The Neumann gap of a polyomino of 21 squares

· · · · A ·
· B C D E ·
· F G H I ·
J K L M · ·
N O P Q R S
· · T U · ·

With ∂ψ/∂n = 0 on the boundary of these 21 unit squares, the continuum −∇² has λ₁ = 0. Bound λ₂. Does the Payne–Weinberger bound for convex regions survive?

Bounds are rounded outwards (lower ones down, upper ones up). Widths come from the printed bounds.

Let m be the mean of ψ on a square. Over adjacent pairs, Σ(m − m′)² ≤ ∫|∇ψ|², and the variance within the squares is at most ∫|∇ψ|²/π². Adding the variances between and within them gives 1/λ₂ ≤ 1/a + 1/π², where a is the gap of the squares' graph Laplacian.

Dropping BF, DH, EI, KL, LM, NO, OP, PQ and TU leaves a tree. Join every pair of squares by its path. By Cauchy–Schwarz, 21/a is at most the largest total length of the paths through one link.

link | smaller side | sizes | each side's summed distances to it | total length
GH | HIMQRSU | 7, 14 | 14, 31 | 7×14 + 14×14 + 7×31 = 511
HM | MQRSU | 5, 16 | 8, 46 | 5×16 + 16×8 + 5×46 = 438
FG | FJKNO | 5, 16 | 8, 39 | 5×16 + 16×8 + 5×39 = 403
CG | ABCDE | 5, 16 | 7, 40 | 5×16 + 16×7 + 5×40 = 392
MQ | QRSU | 4, 17 | 4, 62 | 4×17 + 17×4 + 4×62 = 384
FK | JKNO | 4, 17 | 4, 55 | 4×17 + 17×4 + 4×55 = 356
CD | ADE | 3, 18 | 3, 57 | 3×18 + 18×3 + 3×57 = 279
GL | LPT | 3, 18 | 3, 46 | 3×18 + 18×3 + 3×46 = 246
QR | RS | 2, 19 | 1, 80 | 2×19 + 19×1 + 2×80 = 217
DE | AE | 2, 19 | 1, 75 | 2×19 + 19×1 + 2×75 = 207
JK | JN | 2, 19 | 1, 73 | 2×19 + 19×1 + 2×73 = 203
LP | PT | 2, 19 | 1, 64 | 2×19 + 19×1 + 2×64 = 185
RS | S | 1, 20 | 0, 99 | 20 + 99 = 119
AE | A | 1, 20 | 0, 94 | 20 + 94 = 114
JN | N | 1, 20 | 0, 92 | 20 + 92 = 112
PT | T | 1, 20 | 0, 83 | 20 + 83 = 103
QU | U | 1, 20 | 0, 82 | 20 + 82 = 102
KO | O | 1, 20 | 0, 75 | 20 + 75 = 95
BC | B | 1, 20 | 0, 62 | 20 + 62 = 82
HI | I | 1, 20 | 0, 58 | 20 + 58 = 78

So a ≥ 3/73 and λ₂ ≥ 0.0409. The full Laplacian has the diagonal (1, 2, 3, 3, 3, 3, 4, 4, 2, 2, 4, 4, 3, 2, 3, 4, 4, 2, 1, 2, 2). With 0.209 taken off it, the pivots are 0.791, 1.79, 2.23, 2.34, 1.10, 2.06, 2.38, 2.41, −0.117, 1.79, 3.79, 5.05, 4.56, 1.13, 1.25, 2.73, 3.31, 1.49, 0.119, 1.36, 0.0096. Only I's is negative, so a > 0.209 and λ₂ ≥ 0.204. From above, try a bilinear ψ with these corner values:

  ·   ·   ·   · −22 −22   ·
  ·  −8  −9 −12 −18 −20   ·
  ·  −6  −7 −10 −14 −16   ·
  3   0  −2  −3  −7 −14   ·
  4   4   4   5  10  21  24
  5   5   9  11  14  21  24
  ·   ·  12  13  14   ·   ·

Summed from A to U, ∫|∇ψ|² = (64 + 30 + 78 + 208 + 120 + 196 + 244 + 390 + 268 + 60 + 160 + 298 + 1020 + 6 + 94 + 196 + 250 + 526 + 54 + 52 + 34)/6 = 2174/3, ∫ψ² = (15160 + 2040 + 3288 + 6664 + 10464 + 604 + 1210 + 2796 + 5980 + 300 + 160 + 184 + 546 + 732 + 1132 + 1990 + 3724 + 10060 + 18252 + 4582 + 6100)/36 = 23992/9 and ∫ψ = −3/2. Without its mean, ψ gives λ₂ ≤ 0.272. On triangles of diameter h, Crouzeix–Raviart elements with Liu's correction, and conforming linear ones, give these lower and upper bounds:

h | edges | lower | upper | width/upper | time
1 | 139 | 0.224 | 0.275 | 19% | 30 ms
1/2 | 530 | 0.238 | 0.258 | 7.8% | 30 ms
1/4 | 2068 | 0.2437 | 0.2512 | 3.0% | 60 ms
1/8 | 8168 | 0.2459 | 0.2488 | 1.2% | 0.4 s (also bounding λ₃ to λ₆)

The farthest corners are 5 apart across and 5 in height. For a convex region, Payne and Weinberger would give λ₂ ≥ π²/50 = 0.197. Here it happens to hold, since λ₂ ≥ 0.2459.